Order of two Bloch levels at k = (0, 0, 1) in a body-centred tetragonal lattice with space group I4₁/acd

A particle in the infinite continuum has H = −∇² + V, with

V = 4 C₁
C₁ = sin 4x cos y sin z − sin x sin 4y cos z

The coordinates are the phases bᵢ·r of the conventional cell's reciprocal basis, so ∇² = ∂x² + ∂y² + 0.75∂z², with energies in units of ħ²b₁²/2m. Reciprocal vectors G = (h, j, l) have integer entries with h + j + l even, and |G|² = h² + j² + 0.75l².

At Bloch vector k = (0, 0, 1), sector A is even under (x, y, z) → (x, −y, −z + π), and odd under (−x, y, z + π) and (x + π, −y, z). Sector B is even under (−x, y, z + π), and odd under (x + π, −y, z) and (x, y + π, −z). Bound their lowest levels, E_A and E_B, and Δ = E_B − E_A.

Bounds and percentage ranges are rounded outwards (lower limits down, upper ones up). Percentages and bounds on Δ come from the printed numbers.

Term by term V ≥ −(4×2) = −8, and subdividing the cell proves V ≥ v = −5.26.

Sector A has symmetrized waves of kinetic energy 1, 2.75, 4, …, of which ten are needed.

function | kinetic energy t | mean square
f₁ = sin x | 1 | 1/2
f₂ = sin x cos 2z | 4 | 1/4
f₃ = cos 3x cos y sin z | 10.75 | 1/8
f₄ = sin 4y cos z | 16.75 | 1/4
f₅ = cos 2x sin 4y cos z | 20.75 | 1/8
f₆ = cos 5x cos y sin z | 26.75 | 1/8
f₇ = sin 4x sin 3y sin 2z | 28 | 1/8
f₈ = sin 4x sin 5y sin 2z | 44 | 1/8
f₉ = sin x cos 8y | 65 | 1/4
f₁₀ = sin x cos 8y cos 2z | 68 | 1/8

C₁f₁ = (1/2) f₃ − (1/2) f₄ + (1/2) f₅ − (1/2) f₆
Vf₁ = 2 f₃ − 2 f₄ + 2 f₅ − 2 f₆
C₁f₄ = −(1/4) f₁ − (1/4) f₂ + (1/4) f₇ + (1/4) f₈ + (1/4) f₉ + (1/4) f₁₀
Vf₄ = −f₁ − f₂ + f₇ + f₈ + f₉ + f₁₀

So f₁ has energy θ = 1, and squared couplings (after normalization) w₃ = 2²/4 = 1, w₄ = 2²/2 = 2, w₅ = 2²/4 = 1 and w₆ = 2²/4 = 1. Orthogonal to f₁ and f₄, H ≥ t + v ≥ 2.75 − 5.26 = −2.51. So E = −2.52 is a lower bound if the Schur complement of H − E on f₁ and f₄ is nonnegative. Each other function lowers that by at most the product of its couplings over t + v − E, which leaves 1/2 × [[a, b], [b, c]], with
a = 3.52 − 1/8.01 − 1/18.01 − 1/24.01 ≥ 3.297
c = 9.635 − 0.5/1.26 − 0.25/25.26 − 0.25/41.26 − 0.5/62.26 − 0.25/65.26 ≥ 9.21
b = −1
As a > 0 and ac ≥ b², E_A ≥ −2.52. From above, f₁ + u f₄ has energy (1 − 2 u + 8.375 u²)/(1 + 0.5 u²), and u = 0.13 gives E_A ≤ 0.88.

Sector B starts at t = 1, 2.75, 4, …, of which 15 are needed.

function | t | mean square
g₁ = sin y | 1 | 1/2
g₂ = sin y cos 2z | 4 | 1/4
g₃ = cos 2x sin y | 5 | 1/4
g₄ = cos 2x sin y cos 2z | 8 | 1/8
g₅ = sin x cos 3y cos z | 10.75 | 1/8
g₆ = cos 3x cos 2y sin 2z | 16 | 1/8
g₇ = sin 4x sin 2y sin z | 20.75 | 1/8
g₈ = sin x cos 5y cos z | 26.75 | 1/8
g₉ = cos 3x cos 4y sin 2z | 28 | 1/8
g₁₀ = cos 5x cos 2y sin 2z | 32 | 1/8
g₁₁ = cos 5x cos 4y sin 2z | 44 | 1/8
g₁₂ = sin 7y | 49 | 1/2
g₁₃ = sin 7y cos 2z | 52 | 1/4
g₁₄ = cos 2x sin 7y | 53 | 1/4
g₁₅ = cos 2x sin 7y cos 2z | 56 | 1/8

C₁g₁ = −(1/2) g₅ + (1/2) g₇ + (1/2) g₈
Vg₁ = −2 g₅ + 2 g₇ + 2 g₈
C₁g₅ = −(1/8) g₁ − (1/8) g₂ + (1/8) g₃ + (1/8) g₄ + (1/8) g₆ + (1/8) g₉ − (1/8) g₁₀ − (1/8) g₁₁ − (1/8) g₁₂ − (1/8) g₁₃ + (1/8) g₁₄ + (1/8) g₁₅
Vg₅ = −0.5 g₁ − 0.5 g₂ + 0.5 g₃ + 0.5 g₄ + 0.5 g₆ + 0.5 g₉ − 0.5 g₁₀ − 0.5 g₁₁ − 0.5 g₁₂ − 0.5 g₁₃ + 0.5 g₁₄ + 0.5 g₁₅

Here θ = 1, and w₅ = 2²/4 = 1, w₇ = 2²/4 = 1 and w₈ = 2²/4 = 1. Keeping g₁ and g₅, with E = −2.52 below 2.75 − 5.26:
a = 3.52 − 1/18.01 − 1/24.01 ≥ 3.422
c = 3.3175 − 0.125/1.26 − 0.125/2.26 − 0.0625/5.26 − 0.0625/13.26 − 0.0625/25.26 − 0.0625/29.26 − 0.0625/41.26 − 0.25/46.26 − 0.125/49.26 − 0.125/50.26 − 0.0625/53.26 ≥ 3.128
b = −0.5
As a > 0 and ac ≥ b², E_B ≥ −2.52. From above, g₁ + u g₅ has energy (1 − u + 2.6875 u²)/(1 + 0.25 u²), and u = 0.2 gives E_B ≤ 0.90.

So far −3.4 ≤ Δ ≤ 3.42, which leaves the order open. Now let P project on a sector's n functions of least kinetic energy, listed above or not. Ritz's upper bound ignores the rest. Schur's lower bound keeps the couplings to them, but lowers V to −5.26 among them. Aronszajn's lowers W = V + 5.26 ≥ 0 to WP(PWP)⁻¹PW, and also bounds the second level, which Temple's inequality needs.

sector | n | Ritz (upper) | Schur | Aronszajn | Temple | (upper − best lower)/splitting | time
A | 1 | 1.00 | −2.52 | −2.52 | no bound | 2867% | 4 ms
A | 3 | 1.00 | −0.52 | −0.52 | no bound | 1238% | 4 ms
A | 7 | 1.00 | 0.49 | 0.54 | −4.22 | 375% | 5 ms
A | 16 | 0.90 | 0.59 | 0.61 | −1.89 | 236% | 8 ms
A | 39 | 0.723 | 0.671 | 0.673 | 0.065 | 41% | 14 ms
A | 86 | 0.6831 | 0.6815 | 0.6815 | 0.6396 | 1.3% | 33 ms
A | 194 | 0.681723 | 0.681667 | 0.681667 | 0.679192 | 0.046% | 0.1 s
B | 1 | 1.00 | −2.52 | −2.52 | no bound | 2867% | 4 ms
B | 4 | 1.00 | −0.27 | −0.27 | no bound | 1034% | 4 ms
B | 9 | 1.00 | 0.66 | 0.69 | −2.39 | 252% | 6 ms
B | 20 | 0.90 | 0.77 | 0.78 | −0.61 | 98% | 8 ms
B | 49 | 0.8054 | 0.8043 | 0.8043 | 0.7752 | 0.90% | 17 ms
B | 109 | 0.80486 | 0.80441 | 0.80442 | 0.78907 | 0.36% | 46 ms
B | 226 | 0.804483 | 0.804456 | 0.804456 | 0.803064 | 0.022% | 0.2 s

Hence 0.122733 ≤ Δ ≤ 0.122816, and A is lower. The table's percentages take the splitting as 0.1227745. Among all the levels at this k (uncertified), E_A is shared by bands 3 and 4 and E_B is shared by bands 5 and 6.

First-order perturbation theory gives Δ = 0, missing the splitting. Second order gives 1 − 1/9.75 − 2/15.75 − 1/19.75 − 1/25.75 ≈ 0.68098 for A, which is provably too low, by 0.55% to 0.61% of |Δ|. For B it gives 1 − 1/9.75 − 1/19.75 − 1/25.75 ≈ 0.80797, which is provably too high, by 2.8% to 2.9% of |Δ|.

Against E_A ≈ 0.682, at n = 7 the Ritz value, 1.001, is 0.319 too high and the Schur bound, 0.493, is 0.189 too low. The omitted part of the state has mean kinetic energy 15 and mean potential −0.3 (uncertified), where the bound assumes −5.26. Giving every omitted function the least of their kinetic energies, 8.75, makes the Schur bound −0.351, which multiplies its error by 5.5. Using the floor −8 instead makes the Schur bound 0.201, which multiplies its error by 2.5.